Chiral XY chain with a biquadratic coupling in the potential 1.5(1 − cos x) + 0.1(1 − cos 3x)

An infinite classical chain has planar spins at angles xᵢ, and H = Σ [W(xᵢ₊₁ − xᵢ) + V(xᵢ)], with W(d) = 1 − cos(d − a) + 0.5(1 − cos 2d) and V(x) = 1.5(1 − cos x) + 0.1(1 − cos 3x). Bound the least energy per site, E₀, over all configurations and mean twists, for a = 50°, 65°, 85°, 125°, 140° and 160°.

Bounds are rounded outwards (lower ones down, upper ones up). Gaps come from the printed bounds.

Give the link from x to y the energy W(y − x) + (V(x) + V(y))/2 + u(y) − u(x). For any bounded u the last two terms telescope, so the cheapest link bounds E₀ from below. The symmetry (x, y) → (−y, −x) allows an odd u, so take u = Σ bₘ sin mx, with m = 1 to n. A linear program chooses the bₘ, and interval arithmetic on a refined grid, with a bound on the curvature between its points, proves each minimum. By periodicity only |y − x − a| ≤ π matters.

For a = 50°, the trial state, from a search of periodic ones, has every x = 0°. It gives E₀ ≤ 0.35722. With u = 0 a cheapest link runs from about −7° to 7°, and changes sin x by 0.24, which a chain cannot do on average. Percentages are relative to the upper bound.

n | bₘ | lower bound | gap
0 | – | 0.2672 | 25%
1 | 0.78 | 0.35718 | 0.011%

For a = 65°, the trial state has every x = 0°. It gives E₀ ≤ 0.57739. With u = 0 a cheapest link runs from about −9° to 9°, and changes sin x by 0.31.

n | bₘ | lower bound | gap
0 | – | 0.442 | 23%
1 | 0.9 | 0.57737 | 0.0035%

For a = 85°, the trial state has every x = 0°. It gives E₀ ≤ 0.91285, while states with mean steps of 51.4° and 60° lie 44% and 52% higher (such comparisons use unrounded energies, and omit rivals with periods over 7 sites, which can lie closer or slightly lower). With u = 0 a cheapest link runs from about −11° to 11°, and changes sin x by 0.38.

n | bₘ | lower bound | gap
0 | – | 0.729 | 20%
1 | 0.87 | 0.90989 | 0.32%
2 | 0.878, 0.054 | 0.91282 | 0.0033%

For a = 125°, the trial state has every x = 0°. It gives E₀ ≤ 1.57358, while states with mean steps of 51.4° and 60° lie 4.1% and 4.8% higher. With u = 0 a cheapest link runs from about −12° to 12°, and changes sin x by 0.42.

n | bₘ | lower bound | gap
0 | – | 1.408 | 11%
1 | 0.26 | 1.4971 | 4.9%
2 | 0.2, 0.3 | 1.57348 | 0.0064%

For a = 140°, the trial state has 13 relaxed values of x (not listed) and repeats 2160° further on, a mean step of 166.2°. It gives E₀ ≤ 1.70116, while states with mean steps of 120° and 154.3° lie 2.2% and 2.6% higher. With u = 0 a cheapest link runs from about −109° to 43°, and changes sin x by 1.6. A step is skipped if the linear program's unrounded optimum gains under 0.1% on the step before.

n | bₘ | lower bound | gap
0 | – | 1.527 | 10%
1 | 0.088 | 1.6576 | 2.6%
2 | – | gains under 0.1% | –
3 | 0.085, 0.038, 0.023 | 1.6790 | 1.3%
5 | not listed | 1.69726 | 0.23%
8 | not listed | 1.70044 | 0.042%

For a = 160°, the trial state has 33 relaxed values of x (not listed) and repeats 5760° further on, a mean step of 174.5°. It gives E₀ ≤ 1.58425, while states with mean steps of 180° and 154.3° lie 0.19% and 5.4% higher. With u = 0 a cheapest link runs from about −114° to 46°, and changes sin x by 1.6.

n | bₘ | lower bound | gap
0 | – | 1.4906 | 5.9%
1 | 0.045 | 1.5589 | 1.6%
2 | – | gains under 0.1% | –
3 | 0.034, 0.074, 0.020 | 1.5692 | 0.95%
5 | not listed | 1.58146 | 0.18%
8 | not listed | 1.58334 | 0.057%

The lower bounds took 4 s.